Lowest level of a polyomino of 19 squares with hard, attractive and free walls

· · · A · ·
· · B C D E
· · F G H I
· J K L M ·
N O P Q R ·
S · · · · ·

In the union of these 19 unit squares, a particle has the energy ∫|∇ψ|² + ∮αψ², so that ∂ψ/∂n + αψ = 0 on the boundary. Here α = 0 (free, or Neumann) along the top of B; α = −1.5 along the left of J and the left of BF; and α = ∞ (hard, ψ = 0) on every other wall. Bound the lowest eigenvalue λ, in the continuum, and decide its sign. How does λ respond to a change of one wall?

Bounds are rounded outwards (lower ones down, upper ones up). Gaps come from the printed numbers.

Along a straight run of squares, the energy per unit probability is at least the lowest level of an interval with the same length and end coefficients.

direction | runs | length | α at the ends | level ≥
along x | A, S | 1 | ∞, ∞ | 9.869
along x | BCDE, FGHI, JKLM | 4 | −1.5, ∞ | −2.250
along x | NOPQR | 5 | ∞, ∞ | 0.394
along y | ACGLQ | 5 | ∞, ∞ | 0.394
along y | BFKP | 4 | 0, ∞ | 0.154
along y | DHMR | 4 | ∞, ∞ | 0.616
along y | EI, JO, NS | 2 | ∞, ∞ | 2.467

No square's two runs are cheaper than B's, so slicing gives λ ≥ −2.096.

From above, try a piecewise bilinear ψ with these corner values:

 ·  ·  ·  0  0  ·  ·
 ·  · 13  0  0  0  0
 ·  ·  9  2  0  0  0
 ·  0  0  1  0  0  0
 0  0  0  0  0  0  ·
 0  0  0  0  0  0  ·
 0  0  ·  ·  ·  ·  ·

Summed over A to S, ∫|∇ψ|² = (0 + 642 + 16 + 0 + 0 + 268 + 16 + 0 + 0 + 0 + 4 + 4 + 0 + 0 + 0 + 0 + 0 + 0 + 0)/6 = 475/3 and ∫ψ² = (0 + 1608 + 16 + 0 + 0 + 442 + 28 + 0 + 0 + 0 + 4 + 4 + 0 + 0 + 0 + 0 + 0 + 0 + 0)/36 = 1051/18. The integral of ψ² is 448/3 where α = −1.5. So λ ≤ −1182/1051 ≤ −1.124.

Hersch's method gives each shared edge its own number p, and adds p∫ψ² over that edge to the energy on one side and −p∫ψ² on the other, which changes nothing in total. Each square then separates into intervals with these Robin coefficients at their ends (α at walls), and λ is at least the lowest square's level. The table gives each interval's two coefficients and its ground state, with rounded constants and coordinates measured within the square, and adds up the exact levels, each rounded down.

square | x ends: ground state | y ends: ground state | level ≥
A | (∞, ∞): sin(πx) | (−3.4, ∞): sinh(3.39(1−y)) | 9.869 − 11.508 = −1.639
B | (−1.5, 2): sinh(1.48(1−x) + 0.95) | (0.4, 0): cos(0.593(1−y)) | −2.181 + 0.351 = −1.830
C | (−2, 1.9): cosh(2.00(1−x) + 1.8) | (0.5, 3.4): sin(1.48(1−y) + 0.41) | −4.008 + 2.202 = −1.806
D | (−1.9, 1.8): cosh(1.90(1−x) + 1.8) | (−0.2, ∞): sin(1.43(1−y)) | −3.619 + 2.050 = −1.569
E | (−1.8, ∞): sinh(1.68(1−x)) | (−0.6, ∞): sin(1.05(1−y)) | −2.819 + 1.108 = −1.711
F | (−1.5, 1.3): cosh(1.51(1−x) + 1.3) | (2.1, −0.4): sin(0.736y + 0.34) | −2.284 + 0.541 = −1.743
G | (−1.3, 1.6): sinh(1.28(1−x) + 1.1) | (0.7, −0.5): sinh(0.375y + 0.60) | −1.633 − 0.141 = −1.774
H | (−1.6, 2.3): sinh(1.57(1−x) + 0.84) | (0.8, 0.2): cos(0.926y − 0.71) | −2.480 + 0.856 = −1.624
I | (−2.3, ∞): sinh(2.25(1−x)) | (∞, 0.6): sin(1.88y) | −5.060 + 3.533 = −1.527
J | (−1.5, −2.5): cosh(2.60x − 0.66) | (1.9, ∞): sin(2.27(1−y)) | −6.781 + 5.144 = −1.637
K | (2.5, 1.3): sin(1.65x + 0.58) | (1.4, −2.1): cosh(2.11y + 0.80) | 2.732 − 4.463 = −1.731
L | (−1.3, 1.3): exp(−1.3x) | (1.8, −0.7): sinh(0.343y + 0.19) | −1.690 − 0.118 = −1.808
M | (−1.3, ∞): sinh(0.978(1−x)) | (1, −0.8): sinh(0.751y + 0.97) | −0.956 − 0.564 = −1.520
N | (∞, −2.8): sinh(2.78x) | (3.4, ∞): sin(2.51(1−y)) | −7.720 + 6.281 = −1.439
O | (2.8, 0.2): sin(1.29x + 0.43) | (∞, −1.9): sinh(1.80y) | 1.669 − 3.236 = −1.567
P | (−0.2, −0.1): cosh(0.557(1−x) − 0.18) | (∞, −1.4): sinh(1.14y) | −0.311 − 1.301 = −1.612
Q | (0.1, 1.5): cos(1.05x − 0.095) | (∞, −1.8): sinh(1.68y) | 1.109 − 2.819 = −1.710
R | (−1.5, ∞): sinh(1.29(1−x)) | (∞, −1): y | −1.659
S | (∞, ∞): sin(πx) | (∞, −3.4): sinh(3.39y) | 9.869 − 11.508 = −1.639

Hence λ ≥ −1.830, set by B. Subdividing tightens this. Each row below uses the optimal p on its grid for the lower bound, and Rayleigh–Ritz with piecewise biquadratic functions for the upper one. The best trial state's kinetic energy is 2.95. Graded parts grow as 1:3:5:… from both ends.

parts per side | numbers p | functions | lower | upper | gap/kinetic energy | time
1 | 26 | 59 | −1.801 | −1.538 | 8.9% | 10 ms
2 equal | 128 | 271 | −1.765 | −1.595 | 5.8% | 30 ms
4 graded | 560 | 1151 | −1.715 | −1.636 | 2.7% | 80 ms
8 graded | 2336 | 4735 | −1.687 | −1.651 | 1.2% | 0.3 s
16 graded | 9536 | 19199 | −1.673 | −1.657 | 0.54% | 1.3 s

The attraction pulls λ below zero, which the bilinear trial state is the first to prove.

With a single wall changed, the same two methods give these enclosures of λ, for seven of the 16 walls.

wall | α | lower | upper
top of B | 0 → ∞ | −0.423 | −0.382
left of BF | −1.5 → 0 | 0.859 | 0.887
left of J | −1.5 → 0 | −1.677 | −1.655
left of NS | ∞ → 0 | −1.677 | −1.655
top of J | ∞ → 0 | −1.743 | −1.732
right of EI | ∞ → 0 | −1.677 | −1.655
top of DE | ∞ → 0 | −1.679 | −1.656